Seven protons and seven neutrons in the 0g9/2 shell with a repulsion in J = 9 pairs alone: bounds on the lowest I = 12, T = 0 level

Seven protons and seven neutrons occupy one j = 9/2 orbit, a finite basis of 20 states. In MeV,
H = n₉,
where n_J counts the pairs of angular momentum J = 0, …, 9 (isospin 1 for even J, 0 for odd). The lowest level thus has as few J = 9 pairs as its quantum numbers permit. Bound E, the lowest of the 14 levels with total spin I = 12 and isospin T = 0.

After allowing for any numerical error, bounds are rounded outwards (lower ones down, upper ones up). Gaps and percentages come from the printed numbers.

⟨H⟩ depends only on the mean n_J ≥ 0, so minimizing it under any conditions that every state obeys bounds E from below. There are 14·13/2 = 91 pairs, so E ≥ 91·0 = 0. Written as a sum over pairs, T² fixes Y = n₀ + n₂ + n₄ + n₆ + n₈ at T(T + 1)/2 + 3·14·12/8 = 63. Likewise I² fixes X = 2 n₁ + 6 n₂ + 12 n₃ + 20 n₄ + 30 n₅ + 42 n₆ + 56 n₇ + 72 n₈ + 90 n₉ at I(I + 1) + 14·12·j(j + 1) = 156 + 4158 = 4314. These sum rules still give 0.00, at n₆ = 179/3, n₇ = 28 and n₈ = 10/3.

The square of the rank-k multipole operator (k = 2, …, 9) can't be negative. Recoupled into pairs, it is G_k = 14 + 2 Σ R_k(J) n_J ≥ 0, with R_k(J) = −10(−1)^J{9/2 9/2 J; 9/2 9/2 k} (a 6j symbol). The isovector one (k ≥ 1) is G′_k = 42 + 2 (Σ_(J even) − 3 Σ_(J odd)) R_k(J) n_J ≥ 0. The six holes form pairs too. In a channel of w = 2J + 1 (singlet) or 3(2J + 1) (triplet) states, reordering the operators counts h_J = n_J + w(1 − 2·14/20) ≥ 0 of them, so n₀ ≥ 6/5, n₁ ≥ 6/5, n₂ ≥ 6, n₃ ≥ 14/5, n₄ ≥ 54/5, n₅ ≥ 22/5, n₆ ≥ 78/5, n₇ ≥ 6, n₈ ≥ 102/5 and n₉ ≥ 38/5. The SO(5) quasi-spin Casimir gives n₀ = [(14 − v)(12 − v)/4 + t(t + 1)]/10 at seniority v and reduced isospin t. State counting allows (v, t) = (4, 1) and (6, 0), with n₀ = 11/5 and 6/5, so n₀ ≤ 11/5.

Of these 28 inequalities the minimum violates 14. Each step imposes the violated one that raises the bound most. Only the closest runners-up are named, and bounds come from the unrounded minima.
1. Imposing n₉ ≥ 38/5 gives E ≥ 7.60, at n₅ = 396/65, n₆ = 63, n₇ = 186/13 and n₉ = 38/5. In its place, n₀ ≥ 6/5 would give no gain, n₁ ≥ 6/5 would give no gain and n₂ ≥ 6 would give no gain.
2. Imposing n₀ ≥ 6/5 gains nothing, but moves the minimum to n₀ = 6/5, n₅ = 54/13, n₆ = 309/5, n₇ ≈ 16.25 and n₉ = 38/5.
3. Imposing n₁ ≥ 6/5 gains nothing, but moves the minimum to n₀ = 6/5, n₁ = 6/5, n₂ = 6/5, n₆ = 303/5, n₇ = 96/5 and n₉ = 38/5.
4. Imposing n₂ ≥ 6 gains nothing, but moves the minimum to n₀ = 6/5, n₁ = 6/5, n₂ = 6, n₆ = 50.04, n₇ = 96/5, n₈ = 144/25 and n₉ = 38/5.
5. Imposing n₃ ≥ 14/5 gains nothing, but moves the minimum to n₀ = 6/5, n₁ = 6/5, n₂ = 6, n₃ = 14/5, n₆ = 689/15, n₇ = 82/5, n₈ = 148/15 and n₉ = 38/5.
6. Imposing n₄ ≥ 54/5 gains nothing, but moves the minimum to n₀ = 6/5, n₁ = 6/5, n₂ = 6, n₃ = 14/5, n₄ = 54/5, n₆ ≈ 27.21, n₇ = 82/5, n₈ ≈ 17.79 and n₉ = 38/5.
7. Imposing n₅ ≥ 22/5 gains nothing, but moves the minimum to n₀ = 6/5, n₁ = 6/5, n₂ = 6, n₃ = 14/5, n₄ = 54/5, n₅ = 22/5, n₆ = 117/5, n₇ = 12, n₈ = 108/5 and n₉ = 38/5.
8. G₂ = 14 + (66 n₀ + 58 n₁ + 43 n₂ + 23 n₃ + n₄ − 19 n₅ − 32 n₆ − 32 n₇ − 12 n₈ + 36 n₉)/33 is −86/11 there. Imposing G₂ ≥ 0 gains nothing, but moves the minimum to n₀ ≈ 3.25, n₁ = 6/5, n₂ = 6, n₃ = 14/5, n₄ = 54/5, n₅ = 22/5, n₆ = 647/35, n₇ = 12, n₈ = 367/15 and n₉ = 38/5.
9. G₃ = 14 − (6006 n₀ + 4550 n₁ + 2093 n₂ − 555 n₃ − 2429 n₄ − 2709 n₅ − 1120 n₆ + 1568 n₇ + 2940 n₈ − 1764 n₉)/3003 is −4.1 there. Imposing G₃ ≥ 0 gains nothing, but moves the minimum to n₀ ≈ 1.50, n₁ = 6/5, n₂ = 6, n₃ ≈ 5.42, n₄ = 54/5, n₅ = 22/5, n₆ ≈ 18.85, n₇ ≈ 9.38, n₈ ≈ 25.85 and n₉ = 38/5.
10. G′₅ = 42 − (858 n₀ − 1014 n₁ − 247 n₂ + 1161 n₃ − 17 n₄ − 1017 n₅ + 104 n₆ + 1128 n₇ + 204 n₈ + 108 n₉)/429 is −2.0 there. Imposing G′₅ ≥ 0 gains nothing, but moves the minimum to n₀ ≈ 1.63, n₁ = 6/5, n₂ = 6, n₃ ≈ 5.07, n₄ = 54/5, n₅ ≈ 4.83, n₆ ≈ 18.68, n₇ ≈ 9.30, n₈ ≈ 25.90 and n₉ = 38/5.
Now all 28 hold, and n₀ ≥ 6/5, n₃ ≥ 14/5 and n₅ ≥ 22/5 are no longer tight. The linear program's multipliers give a certificate, in which no term after the first is negative in this sector. Using Σ n_J = 91,
H = 7.6 + h₉ ≥ 7.6.
Leaving out one group at a time, the linear program falls to 6.79 without the hole pairs, and can spare seniority, the G′_k, the even-rank G_k or the odd-rank G_k.

Trial states in this sector bound E from above. One of greatest G₂, with n_J ≈ 1.42, 1.52, 7.77, 3.47, 12.84, 5.09, 17.22, 6.86, 23.75, 11.06, gives E ≤ 11.07. The best I = 12, T = 0 vector in 152 determinants (90 ms), with n_J ≈ 1.22, 1.37, 6.61, 3.64, 12.21, 6.09, 17.70, 8.30, 25.26, 8.60, gives E ≤ 8.61. The best vector's excess of 1.01 MeV over 7.60 comes from the certificate's terms (multiplier times value in the unrounded state), led by 1·1.00 for h₉ (99%). The other 1% is rounding.

For O of the form a†a†a† (T1) or a†a†a (T2), the three-body terms of O†O + OO† ≥ 0 cancel, which leaves 49 matrix conditions on the n_J, of size ≤ 10. Another minimum of the linear program violates nine, above all T2 at rank 3/2 and isospin 1/2. With all 49, a minimum (uncertified) has n_J ≈ 1.20, 1.71, 6.00, 4.38, 11.07, 6.55, 17.88, 7.74, 26.85, 7.63.
conditions | E ≥ | gap | time
sum rules | 0.00 | 812% | <1 ms
linear program | 7.60 | 95% | 9 ms
+ T1 | 7.60 | 95% | 20 ms
+ T2 | 7.62 | 93% | 60 ms
Gaps to the upper bound are shares of the 1.06 MeV of binding below 9.67, the mean energy of all T = 0 states. So 7.62 ≤ E ≤ 8.61 MeV, with the lower bound from the T2 row, whose own certificate isn't printed.

Nearby spins have these numbers of levels, two lower bounds and upper bound.
I | levels | linear program | + T1, T2 | E ≤
8 | 22 | 7.60 | 7.60 | 8.23
9 | 27 | 7.60 | 7.60 | 7.61
10 | 19 | 7.60 | 7.60 | 8.24
11 | 20 | 7.60 | 7.60 | 8.24
12 | 14 | 7.60 | 7.62 | 8.61
13 | 14 | 7.60 | 7.90 | 8.61
14 | 8 | 7.60 | 8.20 | 9.06
15 | 9 | 7.68 | 8.52 | 8.82
The lowest T = 0 level lies at or below 7.61. Run on all 20 possible spins, listed or not, the linear program leaves I ≤ 14 for it, the least bound among the rest being 7.68 at I = 15. Adding T1 and T2 leaves I ≤ 11, the least bound among the rest being 7.62 at I = 12.